First hole band in a continuum model of twisted bilayer MoTe₂ at 2°

Take a moiré period of 10.1 nm and a mass of 0.6 mₑ, rounded so that a wave p = (h, j), in reciprocal vectors 60° apart, costs 33|p|² = 33(h² + hj + j²) meV. Summing over g = (1, 0), (−1, 1), (0, −1), and with illustrative couplings, one valley's holes see −10 Σ cos(g·r + 128°) in layer 1 and −10 Σ cos(g·r − 128°) in layer 2. Tunnelling out of layer 2 multiplies by −9 Σ exp(iq·r), over q = (−1/3, −1/3), (2/3, −1/3), (−1/3, 2/3). Bloch vector k has p = k + G + K in layer 1 and k + G − K in layer 2, with K = (1/3, 1/3). G is any reciprocal vector. With bands E₁(k) ≤ E₂(k) ≤ …, bound the first one's width W and the gap Δ = min E₂ − max E₁, and test whether the band is topological.

Bounds not marked as approximate are rounded outwards (lower ones down, upper ones up), scaled squared distances up and margins down. Percentages and bounds on W and Δ come from the printed numbers.

The potential is at least −29.8 and the tunnelling at most 27 in norm, so H ≥ 33|p|² − 56.8. Using that on the waves beyond a cutoff, in the Schur complement, gives a lower matrix to set against Ritz's. At Γ and ±K, combine each wave with its turns by 120°, which takes (1, 0) to (−1, 1), and by 240°, weighted by 1, ωᵐ and ω²ᵐ, with ω = exp(2πi/3). H conserves this rotation index m, and the waves with |p|² ≤ 1/3 give these small matrices:

k | m | layer: diagonal entry | size of coupling | lowest level ≤ | with more waves
Γ | 0 | 1: 11 − 10 cos 128° ≈ 17.16; 2: 11 − 10 cos 128° ≈ 17.16 | 18 | −0.84 | [−1.60, −1.59]
Γ | 1 | 1: 11 − 10 cos 248° ≈ 14.75; 2: 11 − 10 cos 248° ≈ 14.75 | 9 | 5.75 | [1.29, 1.30]
Γ | 2 | 1: 11 − 10 cos 8° ≈ 1.10; 2: 11 − 10 cos 8° ≈ 1.10 | 9 | −7.90 | [−8.56, −8.55]
K | 0 | 1: 11 − 10 cos 128° ≈ 17.16; 2: 0 | 9√3 | −9.21 | [−11.52, −11.51]
K | 1 | 1: 11 − 10 cos 8° ≈ 1.10 | – | 1.10 | [−4.82, −4.81]
K | 2 | 1: 11 − 10 cos 248° ≈ 14.75 | – | 14.75 | [6.13, 6.14]

Inversion with the layers swapped gives −K the levels of K, with the same m. In the whole zone |k| ≤ 1/√3, and one lower matrix serves for all levels below 0 if the omitted waves lie higher:

waves | omitted waves at least | upper − lower for E₁ and E₂ at the corners
24 | 33(√(13/3) − 1/√3)² − 56.8 ≈ 18 | up to about 1.1
42 | 33(√(19/3) − 1/√3)² − 56.8 ≈ 67 | up to about 0.025
72 | 33(√(31/3) − 1/√3)² − 56.8 ≈ 173 | up to about 6.2×10⁻⁵

The symmetry k → −k, the rotations and a mirror with complex conjugation leave 1/12 of the zone, a triangle with corners Γ = (0, 0), M = (1/2, 0) and K = (1/3, 1/3). Cut it into cells, and let μ ≤ E₁ be the lower matrix's least eigenvalue. For any point c, μ − 33|k − c|² is concave in k, so its least value at the corners bounds the whole cell. With rounded entries, four triangles give E₁ ≥ −12.03:

corners | μ there | c | 33 × squared distance to c | least difference
Γ, (1/4, 0), (1/6, 1/6) | −8.56, −9.95, −10.28 | (0.15, 0.12) | 1.82, 0.41, 0.11 | −10.39
(1/6, 1/6), (1/3, 1/12), K | −10.28, −10.82, −11.52 | (0.32, 0.26) | 1.54, 0.96, 0.22 | −11.82
(1/4, 0), M, (1/6, 1/6) | −9.95, −11.04, −10.28 | (0.38, 0.06) | 0.94, 0.36, 1.13 | −11.41
(1/3, 1/12), M, K | −10.82, −11.04, −11.52 | (0.4, 0.2) | 0.86, 0.99, 0.44 | −12.03

From above, freeze each cell's lowest state at its centre. Its energy is convex in k, so the corners prove E₁ ≤ −7.65:

corners | frozen state's energy there
Γ, (1/4, 0), (1/12, 1/12) | −7.65, −9.26, −9.00
(1/12, 1/12), (1/4, 0), (1/6, 1/6) | −8.86, −9.60, −10.01
(1/6, 1/6), M, K | −9.73, −10.10, −10.87
(1/4, 0), M, (1/6, 1/6) | −9.68, −10.46, −9.67

E₂ is bounded from below like E₁, after adding to the lower matrix a large multiple of the projector on the centre's lowest state, which has rank one. Conversely, E₁ ≤ −11.5122 at K, E₁ ≥ −8.5589 at Γ and E₂ ≤ −5.4408 at M, so Δ ≤ 3.1181 and W ≥ 2.9533. The slack is the distance to that, as a share of it. Now bisect the worst cell repeatedly, each half keeping its parent's bound if that is better. Here the corner values and distances aren't rounded.

triangles, at most | min E₁ ≥ | max E₁ ≤ | min E₂ ≥ | W ≤ | slack | time
4 | −11.99 | −7.65 | −6.35 | 4.34 | 47% | 0.1 s
16 | −11.5160 | −8.5585 | −5.4716 | 2.9575 | 0.14% | 0.6 s
64 | −11.5160 | −8.5585 | −5.4410 | 2.9575 | 0.14% | 1.6 s

So 2.9533 ≤ W ≤ 2.9575 and 3.1175 ≤ Δ ≤ 3.1181 meV. The band is isolated, with Δ/W ≥ 1.0, and has m = 2, 0 and 0 at Γ, K and −K. Up to sign, their sum is the Chern number modulo 3, so it isn't zero.

As the tunnelling varies from its 9 meV, these are the lowest state's m and the least margin by which it lies below the next:

tunnelling | Γ | K | −K
2 | 2, by 2.0 | 0, by 3.5 | 0, by 3.5
5 | 2, by 5.2 | 0, by 4.4 | 0, by 4.4
12 | 2, by 3.5 | 0, by 8.8 | 0, by 8.8
30 | 0, by 14 | 0, by 22 | 0, by 22

So bands 1 and 2 touch at Γ between 12 and 30.